The one-dimensional soft-Coulomb model of [H–He–H]²⁺

Two electrons on a continuous line repel by w(r) = 1/√(r² + 0.25), in atomic units. Fixed nuclei of charges 1, 2 and 1 at x = −3.25, −0.75 and 3.25 attract each with v(x) = −1/√((x + 3.25)² + 0.25) − 2/√((x + 0.75)² + 0.25) − 1/√((x − 3.25)² + 0.25). E is the lowest triplet. Nuclear repulsion is not included.

Bounds, including those on v, orbital energies and Onsager's cost, are rounded outwards (lower ones down, upper ones up). Gaps come from the printed numbers.

Cutting the line at ±9 with Neumann conditions can only lower E, and v ≥ −0.497 outside. With one or two electrons out there, their repulsion dropped and the rest bounded as below, the energy is at least −3.350 − 0.497 = −3.847 or −2 × 0.497 = −0.994. So a lower bound for |x| < 9 holds on the whole line, up to −3.847.

At the nuclei, v(−3.25) = −2 − 2/√6.5 − 1/√42.5 = −2.938, v(−0.75) = −1/√6.5 − 4 − 1/√16.25 = −4.640 and v(3.25) = −1/√42.5 − 2/√16.25 − 2 = −2.650. Inside the cuts, orbitals 1 to 7 have energies of at least −3.350, −2.216, −1.876, −1.590, −1.094, −0.801, −0.629. Dropping w gives E ≥ −3.350 − 2.216 = −5.566.

Onsager: w is positive definite, so the two electrons with countercharges 0.4, 0.8 and 0.3 at −3.25, −0.75 and 3.25 have energy ≥ 0, self-terms included. In place of their repulsion, v becomes −0.6/√((x + 3.25)² + 0.25) − 1.2/√((x + 0.75)² + 0.25) − 0.7/√((x − 3.25)² + 0.25), at a cost of ½(2 + 0.4² + 0.8² + 0.3²)w(0) + 0.32w(2.5) + 0.24w(4) + 0.12w(6.5) ≤ 3.094. The new levels inside the cuts give E ≥ −1.908 − 1.231 − 3.094 = −6.233, worse than dropping w.

A preliminary trial state gives E ≤ −5.07. Bazley's inequality w ≥ P[P(w + c)⁻¹P]⁻¹P − c holds for any projection P and shift c > 0. If P keeps the orbital products with energy under the cutoff −5.07 + c, all others stay at or above −5.07, and a finite matrix gives the bound. For the orbitals (1,2) alone, ⟨w⟩ ≈ 0.617 − 0.081 ≈ 0.536 would become 1/0.8369 − 0.7 ≈ 0.495 at c = 0.7. The cutoff −4.37 keeps (1,2), (1,3), (1,4) and (1,5), where 1/(w + 0.7) ≈ [[0.837, −0.005, −0.076, 0.059], [−0.005, 1.008, −0.077, −0.053], [−0.076, −0.077, 0.810, 0.013], [0.059, −0.053, 0.013, 0.913]]. From unrounded entries and orbital energies, H becomes [[−5.054, 0.011, 0.116, −0.079], [0.011, −4.924, 0.095, 0.057], [0.116, 0.095, −4.385, −0.020], [−0.079, 0.057, −0.020, −4.039]], which gives −5.079. The best trial state's main configurations in the first eight orbitals have these uncertified weights.
orbitals | energy | in that matrix's lowest state | in the best trial state
(1,2) | −3.350 − 2.216 = −5.566 | 0.9683 | 0.9598
(1,4) | −3.350 − 1.590 = −4.940 | 0.0266 | 0.0287
(1,5) | −3.350 − 1.094 = −4.444 | 0.0051 | 0.0058
(2,4) | −2.216 − 1.590 = −3.806 | left out | 0.0035
(2,3) | −2.216 − 1.876 = −4.092 | left out | 0.0006
(1,6) | −3.350 − 0.801 = −4.151 | left out | 0.0003
(1,7) | −3.350 − 0.629 = −3.979 | left out | 0.0002
all others | – | under 0.0005 | 0.0011

Rayleigh–Ritz with walls at ±9 gives upper bounds, and gaps are relative to w's effect, 0.495.
c | cutoff | Neumann states | lower | upper | gap | time
0.7 | −4.37 | 4 | −5.079 | −5.060 | 3.8% | 40 ms
1.5 | −3.57 | 10 | −5.0733 | −5.0686 | 0.95% | 40 ms
3 | −2.07 | 32 | −5.0719 | −5.0704 | 0.30% | 50 ms
5 | −0.07 | 80 | −5.07152 | −5.07112 | 0.081% | 60 ms
10 | 4.93 | 211 | −5.071408 | −5.071347 | 0.012% | 0.11 s
30 | 24.93 | 729 | −5.0713916 | −5.0713883 | 0.00067% | 1.2 s
With fewer states, Neumann cuts at ±4 give −5.276 inside and −5.207 outside, and walls there give −4.814. Neumann cuts at ±6 give −5.074 inside and −4.195 outside, and walls there give −5.069. Altogether −5.0713916 ≤ E ≤ −5.0713883.

Moving the three nuclei gives:
spacings | nuclear repulsion | that plus E
1.5, 3 | 2w(1.5) + 2w(3) + w(4.5) = 2.1434 | [−3.50277, −3.50274]
2, 3.5 | 2w(2) + 2w(3.5) + w(5.5) = 1.7169 | [−3.58887, −3.58885]
2.5, 4 | 2w(2.5) + 2w(4) + w(6.5) = 1.43399648 | [−3.6373952, −3.6373918]
3, 4.5 | 2w(3) + 2w(4.5) + w(7.5) = 1.2324 | [−3.66234, −3.66232]
4, 5.5 | 2w(4) + 2w(5.5) + w(9.5) = 0.9634 | [−3.68939, −3.68938]
The total falls at each step outwards.